Making a bootstrap see the offset charge of a loop of three Josephson junctions

Superconducting islands 1 and 2 and the ground, 0, are joined by the junctions 1–0 (area 0.5), 1–2 (area 0.5, flux phase π) and 2–0. A junction of the default area, 1, has capacitance C and Josephson energy 0.5, in units of e²/2C. A further capacitance 2C joins each of 1–0 and 2–0. H = 4(n − g)ᵀc⁻¹(n − g) + V, where c is the capacitance matrix in units of C, nⱼ = −i ∂/∂φⱼ counts Cooper pairs, with no cut-off, the offset charges are g = (0.3, 0), and
  V = −0.25 cos φ₁ − 0.5 cos φ₂ + 0.25 cos(φ₁ − φ₂).
Bound the ground energy E₀.

Bounds, including those on the charging energy, ε and the shift, are rounded outwards (lower ones down, upper ones up). Gaps and percentages come from the printed numbers.

Here c = [3, −0.5; −0.5, 3.5], so the charging energy at g = 0 is (56n₁² + 16n₁n₂ + 48n₂²)/41. With the offsets it is (1400n₁² + 400n₁n₂ + 1200n₂² − 840n₁ − 120n₂ + 126)/1025. With uⱼ = exp(iφⱼ), n − g has the same commutators as n, so squares alone can't prove more than the ground energy at g = 0. But charges are integers, which makes each of these products P nonnegative:
  n₁(n₁ − 1), n₂(n₂ − 1), (n₁ + n₂)(n₁ + n₂ − 1), (n₁ − n₂)(n₁ − n₂ − 1)

Subtracting
  0.7n₁(n₁ − 1)
leaves the charging energy (1365n₁² + 800n₁n₂ + 2400n₂² − 245n₁ − 240n₂ + 252)/2050, which is at least 0.116 for all real n. Its offset can only raise the energy, so E₀ ≥ 0.116 + min ε, where ε is the local energy of any exp F under (273n₁² + 160n₁n₂ + 480n₂²)/410 + V. Take
  F = 0.21 cos φ₁ + 0.32 cos φ₂ − 0.13 cos(φ₁ − φ₂)
  ∂₁F = −0.21 sin φ₁ + 0.13 sin(φ₁ − φ₂)
  ∂₂F = −0.32 sin φ₂ − 0.13 sin(φ₁ − φ₂)
  ε = (−712130 − 570600 cos φ₁ − 922622 cos φ₂ + 120393 cos 2φ₁ + 107520 cos(φ₁ + φ₂) + 400680 cos(φ₁ − φ₂) + 491520 cos 2φ₂ − 105378 cos(2φ₁ − φ₂) − 332800 cos(φ₁ − 2φ₂) + 100217 cos(2φ₁ − 2φ₂))/8200000
A sum of squares proves ε ≥ −0.193, so E₀ ≥ −0.077. On the charge states (0, −1), (0, 0), (0, 1), (1, −1), (1, 0),
  H = [1446/1025, −0.25, 0, −0.125, 0; −0.25, 126/1025, −0.25, 0.125, −0.125; 0, −0.25, 1206/1025, 0, 0.125; −0.125, 0.125, 0, 1606/1025, −0.25; 0, −0.125, 0.125, −0.25, 686/1025],
and the vector (0.17, 1, 0.2, −0.04, 0.13) gives E₀ ≤ 0.0073.

Level L imposes ⟨O†O⟩ ≥ 0 on products of up to L of V's exponentials, or up to L − 1 and one charge, and ⟨O†PO⟩ ≥ 0 on products of up to L − 1. The duals are checked exactly. The gap is the distance to the best upper bound, relative to the shift E₀(g) − E₀(0) ≈ 0.117.

L | free moments | lower bound without P | with P | gap | seconds
1 | 20 | −0.182 | −0.080 | 0.66 | 0.03
2 | 98 | −0.1214 | −0.0049 | 0.020 | 0.4
3 | 248 | −0.119450 | −0.002628 | 3.7×10⁻⁴ | 10

A trial state with all |nⱼ| ≤ 15 gives E₀ ≤ −0.002585. At g = 0, the last bound without P and a similar trial state put E₀(0) in [−0.119450, −0.119411], so the shift lies in [0.116783, 0.116865]. At level 2 the heaviest term with P is about 0.76 O†PO, with P = n₁(n₁ − 1) and O ≈ 1 + 0.1u₂ − 0.1u₁⁻¹, rounded to tenths and without any smaller terms.

kept at level 2 (selected cases) | lower bound | part of the full gain
no P | −0.1214 | 0%
only ⟨P⟩ ≥ 0 | −0.0170 | 89.6%
only single islands' P | −0.0049 | 100%
only P = n₁(n₁ − 1) | −0.0067 | 98.5%
only P = n₂(n₂ − 1) | −0.1214 | 0%
only P = (n₁ + n₂)(n₁ + n₂ − 1) | −0.0708 | 43.4%
everything | −0.0049 | 100%

The last optimum without P has ⟨n⟩ = g, and its least ⟨P⟩ is ⟨n₁(n₁ − 1)⟩ = −0.20, which no integer charge allows.

As the first offset varies:

g₁ | E₀, from level 2 and a trial state
0 | [−0.1214, −0.1194]
0.1 | [−0.1084, −0.1062]
0.2 | [−0.0693, −0.0670]
0.4 | [0.0810, 0.0833]